Single positivity conditions for spinless fermions on a triangle with three tails

The c are fermion operators, and n = c†c. There are N particles. Enclose the lowest eigenvalue E₀ of
  (a) H = 2n₁n₂ + 2n₁n₃ + 2n₁n₄ + 2n₂n₃ + 2n₂n₅ + 2n₃n₆ + (c†₁c₂ + c†₁c₃ + c†₁c₄ + c†₂c₃ + c†₂c₅ + c†₃c₆ + h.c.); N = 4
  (b) H = 8n₁n₂ + 8n₁n₃ + 8n₁n₄ + 8n₂n₃ + 8n₂n₅ + 8n₃n₆ − (c†₁c₂ + c†₁c₃ + c†₁c₄ + c†₂c₃ + c†₂c₅ + c†₃c₆ + h.c.); N = 4

Bounds are rounded outwards (lower ones down, upper ones up). Percentages come from the rounded numbers as printed.

(a) H is unchanged by complex conjugation and the site permutations (1 2 3)(4 5 6) and (1 2)(4 5). Average the ground state over the group that these generate, and write ≃ between operators that then have equal means. Then H ≃ 6c†₁c₂ + 6c†₁c₄ + 6n₁n₂ + 6n₁n₄. The aim is to write this as a constant plus positive multiples of operators P with ⟨P⟩ ≥ 0. Below, |A|² is A†A. The standard conditions D, Q and G are A†A for A made of cc, c†c† and c†c, while T1 and T2 are A†A + AA† for ccc and c†cc.

With inequalities on single sites and bonds, the operators are
  P₁ = Σn − 4 ≃ −4 + 3n₁ + 3n₄ (mean 0)
  P₂ = n₁n₂ (D)
  P₃ = (1 − n₁)(1 − n₂) = 1 − n₁ − n₂ + n₁n₂ ≃ 1 − 2n₁ + n₁n₂ (Q)
  P₄ = |n₁(1 − n₂) + c†₁c₂|² = n₁ + n₂ − 2n₁n₂ + (c†₁c₂ + h.c.) ≃ 2n₁ + 2c†₁c₂ − 2n₁n₂
  P₅ = (1 − n₁)(1 − n₄) = 1 − n₁ − n₄ + n₁n₄ (Q)
  P₆ = |2n₁(1 − n₄) + c†₁c₄|² = 4n₁ + n₄ − 5n₁n₄ + (2c†₁c₄ + h.c.) ≃ 4n₁ + n₄ + 4c†₁c₄ − 5n₁n₄
Then 4H ≃ 16P₁ + 27P₂ + 21P₃ + 12P₄ + 54P₅ + 6P₆ − 11, so E₀ ≥ −11/4 = −2.75.

Allowing triangles too, the new operators are
  P₇ = |n₁(1 − n₄) + c†₁c₄|² = n₁ + n₄ − 2n₁n₄ + (c†₁c₄ + h.c.) ≃ n₁ + n₄ + 2c†₁c₄ − 2n₁n₄
  P₈ = |c₁ + c₂ + c₃|² = n₁ + n₂ + n₃ + (c†₁c₂ + c†₁c₃ + c†₂c₃ + h.c.) ≃ 3n₁ + 6c†₁c₂
  P₉ = n₁n₂n₃ + (1 − n₁)(1 − n₂)(1 − n₃) = 1 − n₁ − n₂ − n₃ + n₁n₂ + n₁n₃ + n₂n₃ ≃ 1 − 3n₁ + 3n₁n₂ (T1)
Then 3H ≃ 11P₁ + 39P₅ + 3P₆ + 3P₇ + 3P₈ + 6P₉ − 1, so E₀ ≥ −1/3 ≥ −0.3334.

For an upper bound, take the state (unnormalized; a ket lists its sites' occupations, and its own creation operators stand in the order of those sites):
  |111100⟩ + |110110⟩ + 3|110101⟩ − |110011⟩ − 3|101110⟩ − |101101⟩ + 7|100111⟩ + 2|011110⟩ + 2|011101⟩ − 4|010111⟩ − 3|001111⟩ on sites 1, 2, 3, 4, 5 and 6, with ⟨c†₁c₂⟩ = −9/26, ⟨c†₁c₃⟩ = −29/104, ⟨c†₁c₄⟩ = −1/26, ⟨c†₂c₃⟩ = 3/52, ⟨c†₂c₅⟩ = −15/52, ⟨c†₃c₆⟩ = −4/13, ⟨n₁n₂⟩ = 3/26, ⟨n₁n₃⟩ = 11/104, ⟨n₁n₄⟩ = 35/52, ⟨n₂n₃⟩ = 9/104, ⟨n₂n₅⟩ = 11/52, ⟨n₃n₆⟩ = 7/52
This gives 2·(−9/26) + 2·(−29/104) + 2·(−1/26) + 2·(3/52) + 2·(−15/52) + 2·(−4/13) = −125/52 from the hopping and 2·(3/26) + 2·(11/104) + 2·(35/52) + 2·(9/104) + 2·(11/52) + 2·(7/52) = 69/26 from the interaction. So ⟨H⟩ = 1/4 = 0.25.

Hence −0.3334 ≤ E₀ ≤ 0.25, a gap of 24% of the energy that the trial state gains by hopping (2.404). Numerically (uncertified) E₀ ≈ 0.2094, so the lower bound has 93% of the slack.

(b) Average as before. Then H ≃ −6c†₁c₂ − 6c†₁c₄ + 24n₁n₂ + 24n₁n₄.

With inequalities on single sites and bonds, the operators are
  P₁ = Σn − 4 ≃ −4 + 3n₁ + 3n₄ (mean 0)
  P₂ = n₁n₂ (D)
  P₃ = (1 − n₁)(1 − n₂) = 1 − n₁ − n₂ + n₁n₂ ≃ 1 − 2n₁ + n₁n₂ (Q)
  P₄ = |n₁(1 − n₂) − c†₁c₂|² = n₁ + n₂ − 2n₁n₂ − (c†₁c₂ + h.c.) ≃ 2n₁ − 2c†₁c₂ − 2n₁n₂
  P₅ = (1 − n₁)(1 − n₄) = 1 − n₁ − n₄ + n₁n₄ (Q)
  P₆ = |2n₁(1 − n₄) − c†₁c₄|² = 4n₁ + n₄ − 5n₁n₄ − (2c†₁c₄ + h.c.) ≃ 4n₁ + n₄ − 4c†₁c₄ − 5n₁n₄
Then 4H ≃ 40P₁ + 99P₂ + 21P₃ + 12P₄ + 126P₅ + 6P₆ + 13, so E₀ ≥ 13/4 = 3.25.

Allowing triangles too, the new operators are
  P₇ = |5n₁(1 − n₄) − c†₁c₄|² = 25n₁ + n₄ − 26n₁n₄ − (5c†₁c₄ + h.c.) ≃ 25n₁ + n₄ − 10c†₁c₄ − 26n₁n₄
  P₈ = |c†₁ + c†₂ + c†₃|² = 3 − n₁ − n₂ − n₃ − (c†₁c₂ + c†₁c₃ + c†₂c₃ + h.c.) ≃ 3 − 3n₁ − 6c†₁c₂
  P₉ = n₁n₂n₃ + (1 − n₁)(1 − n₂)(1 − n₃) = 1 − n₁ − n₂ − n₃ + n₁n₂ + n₁n₃ + n₂n₃ ≃ 1 − 3n₁ + 3n₁n₂ (T1)
Then 5H ≃ 65P₁ + 63P₂ + 198P₅ + 3P₇ + 5P₈ + 19P₉ + 28, so E₀ ≥ 28/5 = 5.6.

For an upper bound, take the state:
  |110101⟩ + |110011⟩ − |101110⟩ + |101011⟩ − 7|100111⟩ − |011110⟩ − |011101⟩ − 7|010111⟩ − 7|001111⟩ on sites 1, 2, 3, 4, 5 and 6, with ⟨c†₁c₂⟩ = ⟨c†₁c₃⟩ = ⟨c†₂c₃⟩ = 50/153, ⟨c†₁c₄⟩ = ⟨c†₂c₅⟩ = ⟨c†₃c₆⟩ = 14/153, ⟨n₁n₂⟩ = ⟨n₁n₃⟩ = ⟨n₂n₃⟩ = 2/153, ⟨n₁n₄⟩ = ⟨n₂n₅⟩ = ⟨n₃n₆⟩ = 1/3
This gives −6·(50/153) − 6·(14/153) = −128/51 from the hopping and 24·(2/153) + 24·(1/3) = 424/51 from the interaction. So ⟨H⟩ = 296/51 ≤ 5.8040.

Hence 5.6 ≤ E₀ ≤ 5.8040, a gap of 8.1% of the energy that the trial state gains by hopping (2.510). Numerically E₀ ≈ 5.7812, so the lower bound has 89% of the slack.